When does a star of 5 + 3 + 10 relativistic bosons with masses 1, 2 and 4 collapse?

In the 3D continuum, H = Σ √(pᵢ² + mᵢ²) − GΣ mᵢmⱼ/rᵢⱼ, with ħ = c = 1. The bosons are 5 of mass 1 (A), 3 of mass 2 (B) and 10 of mass 4 (C). Bound G*, the coupling beyond which H has no lower bound.

Final and intermediate bounds are rounded outwards (lower ones down, upper ones up), with each t rounded up. Gaps come from the printed bounds.

1. Sharing out the pairs. By Kato's inequality, √(p² + m²) ≥ |p| ≥ 2/(πr) about any point. Split each pair's attraction between its two ends, and call a particle's total its load. Then H ≥ 0 if G times every load is at most 2/π. In units of G, the strengths total 10 for AA, 12 for BB, 720 for CC, 30 for AB, 200 for AC and 240 for BC.
Split evenly, each A carries (10 + 0.5·30 + 0.5·200)/5 = 25, B carries (12 + 0.5·30 + 0.5·240)/3 = 49 and C carries (720 + 0.5·200 + 0.5·240)/10 = 94. So G* ≥ 2/(π·94) ≥ 0.00677.
If A takes all of AB, A takes all of AC and B takes 0.88 of BC, each A carries (10 + 30 + 200)/5 = 48, B carries (12 + 0.88·240)/3 = 74.4 and C carries (720 + 0.12·240)/10 = 74.88. So G* ≥ 2/(π·74.88) ≥ 0.00850.

2. A collapsing state. √(p² + m²) ≤ |p| + m, and e^(−ar) has ⟨|p|⟩ = 8a/(3π). Clouds from e^(−ar) and e^(−br) have ⟨1/r₁₂⟩ = ab(a² + 3ab + b²)/(a + b)³, which is 5a/8 at a = b. Put A in a state so wide that only its rest mass counts, B in e^(−λr) and C in e^(−2λr). The kinetic energy is at most the rest mass plus 184λ/(3π). The attraction is Gλ times 12·5·1/8 + 720·5·2/8 + 240·2·(1² + 3·2 + 2²)/3³ ≥ 1103.0. If that wins, ⟨H⟩ → −∞ as λ grows, so G* ≤ 184/(3π·1103.0) ≤ 0.01770.

Result: 0.00850 ≤ G* ≤ 0.01770. Relative to the upper bound, 0.01770, the gaps are 61.8% (even split) and 52.0% (tuned split).

Below collapse, use √(p² + m²) ≥ t|p| + m√(1 − t²) with t ≥ πG·load/2, so that t|p| cancels each load. From above, ⟨√(p² + m²)⟩ ≤ √(⟨p²⟩ + m²). At G = 0.006, t = 0.453, 0.702, 0.706 puts the lowest energy above 5·√(1 − 0.453²) + 6·√(1 − 0.702²) + 40·√(1 − 0.706²) ≥ 37.05. Step 2's state at λ = 0.6 puts it below 5 + 3·√(0.6² + 2²) + 10·√(1.2² + 4²) − 0.006·0.6·1103.0 ≤ 49.06, against the rest mass 51.

Second case. The bosons are 5 of mass 1 (A), 3 of mass 3 (B) and 10 of mass 6 (C).

1. Sharing out the pairs. In units of G, the strengths total 10 for AA, 27 for BB, 1620 for CC, 45 for AB, 300 for AC and 540 for BC.
Split evenly, each A carries (10 + 0.5·45 + 0.5·300)/5 = 36.5, B carries (27 + 0.5·45 + 0.5·540)/3 = 106.5 and C carries (1620 + 0.5·300 + 0.5·540)/10 = 204. So G* ≥ 2/(π·204) ≥ 0.003120.
If A takes all of AB, A takes all of AC and B takes 0.88 of BC, each A carries (10 + 45 + 300)/5 = 71, B carries (27 + 0.88·540)/3 = 167.4 and C carries (1620 + 0.12·540)/10 ≤ 168.5. So G* ≥ 2/(π·168.5) ≥ 0.003778.

2. A collapsing state. Put A in a state so wide that only its rest mass counts, B in e^(−λr) and C in e^(−2λr). The kinetic energy is at most the rest mass plus 184λ/(3π). The attraction is Gλ times 27·5·1/8 + 1620·5·2/8 + 540·2·(1² + 3·2 + 2²)/3³ ≥ 2481.8. If that wins, ⟨H⟩ → −∞ as λ grows, so G* ≤ 184/(3π·2481.8) ≤ 0.007867.

Result: 0.003778 ≤ G* ≤ 0.007867. Relative to the upper bound, 0.007867, the gaps are 60.3% (even split) and 52.0% (tuned split).

At G = 0.002, t = 0.224, 0.526, 0.530 puts the lowest energy above 5·√(1 − 0.224²) + 9·√(1 − 0.526²) + 60·√(1 − 0.530²) ≥ 63.40. Step 2's state at λ = 0.66 puts it below 5 + 3·√(0.66² + 3²) + 10·√(1.32² + 6²) − 0.002·0.66·2481.8 ≤ 72.38, against the rest mass 74.

Third case. The bosons are 5 of mass 2 (A), 3 of mass 3 (B) and 10 of mass 4 (C).

1. Sharing out the pairs. In units of G, the strengths total 40 for AA, 27 for BB, 720 for CC, 90 for AB, 400 for AC and 360 for BC.
Split evenly, each A carries (40 + 0.5·90 + 0.5·400)/5 = 57, B carries (27 + 0.5·90 + 0.5·360)/3 = 84 and C carries (720 + 0.5·400 + 0.5·360)/10 = 110. So G* ≥ 2/(π·110) ≥ 0.00578.
If A takes 0.16 of AB, A takes all of AC and B takes 0.47 of BC, each A carries (40 + 0.16·90 + 400)/5 = 90.88, B carries (27 + 0.84·90 + 0.47·360)/3 = 90.6 and C carries (720 + 0.53·360)/10 = 91.08. So G* ≥ 2/(π·91.08) ≥ 0.00698.

2. A collapsing state. Put A in e^(−2λr), B in e^(−3λr) and C in e^(−4λr). The kinetic energy is at most the rest mass plus 472λ/(3π). The attraction is Gλ times 40·5·2/8 + 27·5·3/8 + 720·5·4/8 + 90·2·3·(2² + 3·2·3 + 3²)/5³ + 400·2·4·(2² + 3·2·4 + 4²)/6³ + 360·3·4·(3² + 3·3·4 + 4²)/7³ ≥ 3454.6. If that wins, ⟨H⟩ → −∞ as λ grows, so G* ≤ 472/(3π·3454.6) ≤ 0.01450.

Result: 0.00698 ≤ G* ≤ 0.01450. Relative to the upper bound, 0.01450, the gaps are 60.1% (even split) and 51.9% (tuned split).

At G = 0.005, t = 0.714, 0.712, 0.716 puts the lowest energy above 10·√(1 − 0.714²) + 9·√(1 − 0.712²) + 40·√(1 − 0.716²) ≥ 41.24. Step 2's state at λ = 0.31 puts it below 5·√(0.62² + 2²) + 3·√(0.93² + 3²) + 10·√(1.24² + 4²) − 0.005·0.31·3454.6 ≤ 56.42, against the rest mass 59.